Shooting with a truncated series for a quadratic-plus-quartic potential in three dimensions

(a) A particle in three dimensions has H = −∇² + V with V = r⁴/4 + 4r² (ħ²/2m = 1). E₀ is its lowest energy with angular momentum ℓ = 2. Enclose E₀ with a few terms of a Taylor series.
(b) As in (a), with V = r⁴/4 + 9r².

Bounds are rounded outwards (lower ones down, upper ones up). Gaps and percentages come from the rounded numbers as printed.

(a) Writing ψ = r²Yf(r), with Y a spherical harmonic, makes f a radial function in 7 dimensions, with ∇²f = f″ + 6f′/r and weight r⁶.

Solve (H − E)Pφ = 0 by a series P = Σcₙrⁿ with c₀ = 1, and cut it off, leaving (H − E)Pφ = Rφ. If P > 0 and R ≥ 0, Barta's inequality gives E₀ ≥ E. If R ≤ 0 up to a first zero of P, then Pφ cut off there is a trial state, and E₀ ≤ E.

With E = 44/3 and φ = e^(−5r²/4), n(n + 5)cₙ = (5n − 43/6)cₙ₋₂ − (9/4)cₙ₋₄ + (1/4)cₙ₋₆. So c₂ = (17/6)/14 = 17/84 and c₄ = (187/72 − 9/4)/36 = 25/2592. Stopping there,
  P = 25r⁴/2592 + 17r²/84 + 1 > 0
  R = 25r⁸/10368 + 233r⁶/8064 + 1619r⁴/108864 ≥ 0
so E₀ ≥ 44/3 > 14.66.

With E = 15 and φ = e^(−r²), n(n + 5)cₙ = (4n − 9)cₙ₋₂ + (1/4)cₙ₋₆. So c₂ = (−1)/14 = −1/14, c₄ = (−1/2)/36 = −1/72 and c₆ = (−5/24 + 1/4)/66 = 1/1584. Stopping there,
  P(3) = 1 − 9/14 − 9/8 + 81/176 < 0
  −R = −r¹⁰/6336 + r⁸/288 + 37r⁶/11088 = r⁸(1/288 − r²/6336) + 37r⁶/11088 ≥ 0 up to r = 3
so E₀ ≤ 15.

So 14.66 ≤ E₀ ≤ 15.00, a gap of 2.3% of the height above the bottom of the well. Numerically (uncertified) E₀ ≈ 14.871. On the same scale the lower bound misses it by 1.4%, and the upper by 0.87%.

(b) With E = 213/10 and φ = e^(−7r²/4), n(n + 5)cₙ = (7n − 54/5)cₙ₋₂ − (13/4)cₙ₋₄ + (1/4)cₙ₋₆. So c₂ = (16/5)/14 = 8/35 and c₄ = (688/175 − 13/4)/36 = 53/2800. Stopping there,
  P = 53r⁴/2800 + 8r²/35 + 1 > 0
  R = 53r⁸/11200 − 7r⁶/1600 + 171r⁴/1750 = (53/11200)r⁴(r² − 4)² + 15r⁶/448 + 11r⁴/500 ≥ 0
so E₀ ≥ 213/10 = 21.3.

With E = 43/2 and φ = e^(−3r²/2), n(n + 5)cₙ = (6n − 25/2)cₙ₋₂ + (1/4)cₙ₋₆. So c₂ = (−1/2)/14 = −1/28 and c₄ = (−23/56)/36 = −23/2016. Stopping there,
  P(4) = 1 − 4/7 − 184/63 < 0
  −R = 23r⁸/8064 + r⁶/112 + 73r⁴/4032 ≥ 0 up to r = 4
so E₀ ≤ 43/2 = 21.5.

So 21.300 ≤ E₀ ≤ 21.500, a gap of 0.93% of the height above the bottom of the well. Numerically (uncertified) E₀ ≈ 21.4198. On the same scale the lower bound misses it by 0.56%, and the upper by 0.37%.